A particle in a nonomino with one partition

· · · A · ·
B C D E F G
H I · · · ·

A to I are unit squares. A wall of zero thickness stands between H and I. Bound the lowest eigenvalue λ of the continuum −∇² in the lettered region, with ψ = 0 on its walls. Where is the coarse lower bound's slack?

Bounds are rounded outwards (lower ones down, upper ones up). Gaps come from the printed bounds.

Enlarging the region lowers λ, so the enclosing 6×3 box gives λ ≥ π²(1/36 + 1/9) ≥ 1.370. Rounding it into a disc of the same area 9 also lowers it (Faber–Krahn), so λ ≥ 2.4048²π/9 ≥ 2.018. Along a wall-to-wall chord of length ℓ, the kinetic energy is at least π²/ℓ² per unit probability. Summed over the axis-parallel chords through a point, 1/ℓ² is 1/36 + 1/4 = 5/18 in B, C and E; 1/36 + 1 = 37/36 in D, F and G; 1/4 + 1 = 5/4 in A, H and I. So λ ≥ 5π²/18 ≥ 2.741.

The inscribed 6×1 rectangle BCDEFG gives λ ≤ 37π²/36 ≤ 10.15. A better trial state mixes the normalized ground states of four rectangles, each extended by zero: u₁ on BCDEFG (6×1, level 10.15), u₂ on AE (1×2, level 12.34), u₃ on BH (1×2, level 12.34) and u₄ on CI (1×2, level 12.34). Where they overlap, (∫uᵢuⱼ, ∫∇uᵢ·∇uⱼ) is (0.299, 0.821) for u₁u₂; (0.0802, 0.220) for u₁u₃; (0.219, 0.601) for u₁u₄. These are rounded to the safe side, and ψ = 10u₁ + 5u₂ + u₃ + 4u₄ has ∫ψ² ≥ 191.024 and ∫|∇ψ|² ≤ 1667.86, so λ ≤ 8.732.

Hersch's method gives each shared edge its own number p, and adds p∫ψ² over that edge to the energy on one side and −p∫ψ² on the other, which changes nothing in total. Each square then separates into intervals with these Robin coefficients at their ends (∞ at walls), and λ is at least the lowest square's level. The table gives each interval's two coefficients and its ground state, with rounded constants and coordinates measured within the square, and adds up the exact levels, each rounded down.

square | x ends: ground state | y ends: ground state | level ≥
A | (∞, ∞): sin(πx) | (−1.9, ∞): sinh(1.80(1−y)) | 9.86 − 3.24 = 6.62
B | (∞, −0.4): sin(1.26x) | (1.9, ∞): sin(2.27(1−y)) | 1.59 + 5.14 = 6.73
C | (0.4, 1.6): cos(1.23x − 0.31) | (1.9, ∞): sin(2.27(1−y)) | 1.51 + 5.14 = 6.65
D | (−1.6, −0.4): cosh(1.76(1−x) − 0.23) | (∞, ∞): sin(πy) | −3.10 + 9.86 = 6.76
E | (0.4, 1.8): cos(1.26x − 0.31) | (∞, 1.9): sin(2.27y) | 1.59 + 5.14 = 6.73
F | (−1.8, 1.9): sinh(1.80(1−x) + 1.8) | (∞, ∞): sin(πy) | −3.24 + 9.86 = 6.62
G | (−1.9, ∞): sinh(1.80(1−x)) | (∞, ∞): sin(πy) | −3.24 + 9.86 = 6.62
H | (∞, ∞): sin(πx) | (∞, −1.9): sinh(1.80y) | 9.86 − 3.24 = 6.62
I | (∞, ∞): sin(πx) | (∞, −1.9): sinh(1.80y) | 9.86 − 3.24 = 6.62

Hence λ ≥ 6.62, set by A, F, G, H and I. Subdividing tightens this. Each row below uses the optimal p on its grid for the lower bound, and Rayleigh–Ritz with piecewise biquadratic functions for the upper one. Graded parts grow as 1:3:5:… from both ends.

parts per side | numbers p | functions | lower | upper | gap/upper | time
1 | 8 | 17 | 6.68 | 7.90 | 15% | 10 ms
2 equal | 52 | 105 | 6.80 | 7.69 | 12% | 20 ms
4 equal | 248 | 497 | 7.08 | 7.58 | 6.6% | 30 ms
8 equal | 1072 | 2145 | 7.27 | 7.53 | 3.5% | 0.1 s
8 graded | 1072 | 2145 | 7.38 | 7.50 | 1.6% | 0.1 s
16 graded | 4448 | 8897 | 7.449 | 7.484 | 0.47% | 0.6 s

The certificate's 6.62 closes 82% of the gap between the chords' 2.741 and the upper bound 7.484.

With undivided squares, the best p makes all 9 levels equal, and their Lagrange multipliers act as probabilities. On the best trial state the 9 inequalities have a total slack of 7.484 − 6.68 ≈ 0.80. The shares, uncertified, are:

square | multiplier | trial probability | slack
C | 49.0% | 50.0% | 47.3%
B | 22.8% | 19.9% | 23.6%
I | 11.3% | 9.6% | 8.5%
D | 7.6% | 9.4% | 4.8%
E | 3.1% | 6.0% | 6.6%
H | 5.2% | 3.3% | 8.1%
A | 0.7% | 1.1% | 0.7%
F | 0.3% | 0.7% | 0.4%
G | <0.1% | <0.1% | <0.1%